A strict-correlation bound on the ground state of three dipoles hopping on 5 sites of a triangular lattice

A finite lattice model has three spin-polarized fermionic dipoles, at most one per site. Along two unit vectors at 60°, the sites are A (2,0), B (0,1), C (1,1), D (0,2), E (1,2):

     A
  B C
   D E

The dipolar pair energy 400/r³ is rounded to w = 400, 77, 50 at squared distances r² = 1, 3, 4. A uniform field, adding 40 per unit of the first coordinate, gives the rounded site energies v = A 80, B 0, C 40, D 0, E 40. With n_i counting the particles on site i, the Hamiltonian is Ĥ = T + Σ v_i n_i + W, where W is the total repulsion and T hops with amplitude −t = −200 along the bonds AC, BC, BD, CD, CE, DE. E₀ is its lowest eigenvalue.

Bounds are rounded outwards (lower ones down, upper ones up), and probabilities are rounded down. Gaps come from the printed numbers.

The pair energies are
   B   C   D   E
A 77 400  50  77
B    400 400  77
C        400 400
D            400

Upper bounds. Without hopping, the best configuration (list of occupied sites) is ABE, with repulsion 77 + 77 + 77 = 231 and site energy 120, so E₀ ≤ 351. A trial vector from diagonalizing 10 states gives E₀ ≤ 4.63, with ⟨n⟩ = A 0.94, B 0.84, C 0.15, D 0.26, E 0.81. Gaps are relative to the 346.37 that hopping gains.

Lower bounds. For any potential u, Ĥ = (T + Σ (v_i + u_i) n_i) + (W − Σ u_i n_i). The first part describes free fermions, and is at least the sum of its lowest filled levels, which are rounded down here. The second is classical, and is at least its minimum over the 10 configurations.
1. Take u = 0. The filled levels sum to −513.99 − 6.91 + 20.48 = −500.42. The classical minimum is 231, at ABE. So E₀ ≥ −269.42 (gap 79%).
2. Take u = −v, which leaves bare hopping. The filled levels sum to −537.11 − 66.99 + 0.00 = −604.10. The classical minimum is 231 + 120 = 351, at ABE. So E₀ ≥ −253.10 (gap 74%).
3. Take the mean field of the trial occupations, Σ_{j≠i} w_ij ⟨n_j⟩, rounded and shifted: u = (0, 99, 940, 567, 101). The filled levels sum to −142.66 + 62.41 + 121.58 = 41.33. The classical minimum is 850 − 1507 = −657, at ACD. So E₀ ≥ −615.67 (gap 179%).
4. Maximize over u, which is Kohn–Sham theory with the strictly correlated functional, and round: u = (0, 323, 646, 619, 323). The filled levels sum to −73.87 + 107.00 + 343.41 = 376.54. The classical minimum is 527 − 942 = −415, at ABD (tied with ABE, ACD, ADE and BCE). So E₀ ≥ −38.46 (gap 12%).

Before u is rounded, mixtures of the free ground states and of the classical minima share one density, A 0.95, B 0.81, C 0.22, D 0.24, E 0.77 (uncertified; rounding makes them total 2.99). The determinant of the filled levels is itself a trial state, with energy at most 18.3. The gap of 43.09 has two sources: the trial vector lies 10.72 above step 4's sum of levels and 32.37 above its classical minimum. Eight of the vector's likeliest configurations are
configuration | repulsion W | Σu | W − Σu above its minimum | probability
ABE | 77 + 77 + 77 = 231 | 646 | 0 | 0.601
ABD | 77 + 50 + 400 = 527 | 942 | 0 | 0.133
ADE | 50 + 77 + 400 = 527 | 942 | 0 | 0.110
ABC | 77 + 400 + 400 = 877 | 969 | 323 | 0.052
ACE | 400 + 77 + 400 = 877 | 969 | 323 | 0.046
BCE | 400 + 77 + 400 = 877 | 1292 | 0 | 0.040
BCD | 400 + 400 + 400 = 1200 | 1588 | 27 | 0.008
CDE | 400 + 400 + 400 = 1200 | 1588 | 27 | 0.006

Changing the hopping, with u optimized anew and each gap relative to that hopping's gain:
t | E₀ ≥, with u = 0 | E₀ ≥, best u | E₀ ≤ | gap
8 | 261.6 | 350.033 | 350.226 | 25%
20 | 243.2 | 344.83 | 346.10 | 26%
80 | 88.5 | 259.19 | 276.22 | 23%
200 | −269.5 | −38.46 | 4.63 | 12%
300 | −570.6 | −317.57 | −265.44 | 8.5%